Saturation field of competing exchange on the line graph of the PtS net, J = (1, 1, 0.4, −3, 0.8)

Spins 1/2 sit on the infinite line graph of the PtS net (a site on each of its bonds, with two sites joined if those bonds meet). Its 3D cell has eight sites (A1 to A8), and A4(0,1,0) is A4 shifted by (0,1,0) cells. Each cell's 24 bonds form five symmetry classes:
class 1, J₁ = 1: A1–A2, A3–A4, A5–A8, A6–A7 (making dimers)
class 2, J₂ = 1: A1–A4(0,1,0), A2–A3(0,1,0), A5–A6, A7–A8 (making dimers)
class 3, J₃ = 0.4: A1–A3(0,1,0), A2–A4(0,1,0), A5–A7, A6–A8 (making dimers)
class 4, J₄ = −3: A1–A6(1,0,1), A1–A8(0,0,1), A2–A5, A2–A7(1,0,0), A3–A6(1,0,1), A3–A8(0,0,1), A4–A5, A4–A7(1,0,0) (making squares)
class 5, J₅ = 0.8: A1–A3, A2–A4, A5–A7(1,0,0), A6–A8(−1,0,0) (making dimers)
H = Σ J Sᵢ·Sⱼ − h Σ Sᶻᵢ counts each bond once, with ħ = 1. Bound h*, the least h at which the fully polarized state is a ground state.

Bounds are rounded outwards (lower ones down, upper ones up), and a tiny safety margin can shift even round values. Gaps come from the printed bounds.

Let p₁, p₂, p₃, p₄, p₅ average the singlet projector Π = 1/4 − S·S by class, and n average ν = 1/2 − Sᶻ. A cell's energy exceeds the polarized state's by −4p₁ − 4p₂ − 1.6 p₃ + 24p₄ − 3.2 p₅ + 8hn. Since 0 ≤ Πᵢⱼ ≤ νᵢ + νⱼ, and the antiferromagnetic couplings sum to 3.2 at A1, h* ≤ 3.2.

Give a magnon, or one flipped spin, the amplitudes u = −1, 1, −1, 1, 1, −1, 1, −1 on A1, A2, A3, A4, A5, A6, A7, A8 in every cell. A bond's Π is then (Δu)²/2, and by class Σ(Δu)² is 4 × 2² = 16, 4 × 2² = 16, 0, 0 and 0. So h* ≥ (16 + 16)/(2 × 8) = 2.

A search for compact bound states of two, three or four magnons found none that beats one magnon.

Spread the coefficients of −4p₁ − 4p₂ − 1.6 p₃ + 24p₄ − 3.2 p₅ + 8hn over a cluster to make an operator W, perhaps with added terms whose weights cancel over equivalent places. If W ≥ 0, then summing its symmetry copies shows that no state lies below the polarized one, so h* ≤ h. Here is one of 12 clusters tried with tuned weights, the best trade-off of bound and simplicity in its size range:
I, a triangle with four of its ten neighbours: A1, A3, A8(0,0,1), A2, A4, A2(0,−1,0), A4(0,1,0)
The table has the best h at which a search by Newton's method certified each, to 0.001, with the number of free weights in brackets.
cluster | sites | equal weights | tuned weights | added pair terms | added three-site terms | gap relative to 2.000 | seconds
I | 7 | 2.808 | 2.001 (4) | 2.001 (6) | 2.001 (10) | 0.050% | 0.9

At h = 2.01, number the sites of I from 1 to 7 and share out these weights evenly:
Π, class 1, total −4: −4 over 1–4, 2–5
Π, class 2, total −4: −4 over 1–7, 2–6
Π, class 3, total −1.6: −1.6 over 4–7, 5–6
Π, class 4, total 24: 24 over 1–3, 2–3
Π, class 5, total −3.2: −3.3 over 1–2; 0.1 over 4–5
ν, total 16.08: 8.08 over 1, 2; 0 over 3; 4 over 4, 5; 4 over 6, 7
With 1 to 6 flipped spins, W's lowest levels are 0.011, 0.34, 1.4, 3.0, 6.1, 11, and no other sector of flipped spins goes below the least of them. Interval Cholesky factorization proves W ≥ 0.011 outside the polarized state, where it vanishes, so h* ≤ 2.01. The table's 2.001 comes from a separate certificate at that h, with the weights tuned to seven decimals.

The best upper bound is the table's entry for I with tuned weights, whose certificate isn't printed. So 2.000 ≤ h* ≤ 2.001. The two sides are only 0.001 apart.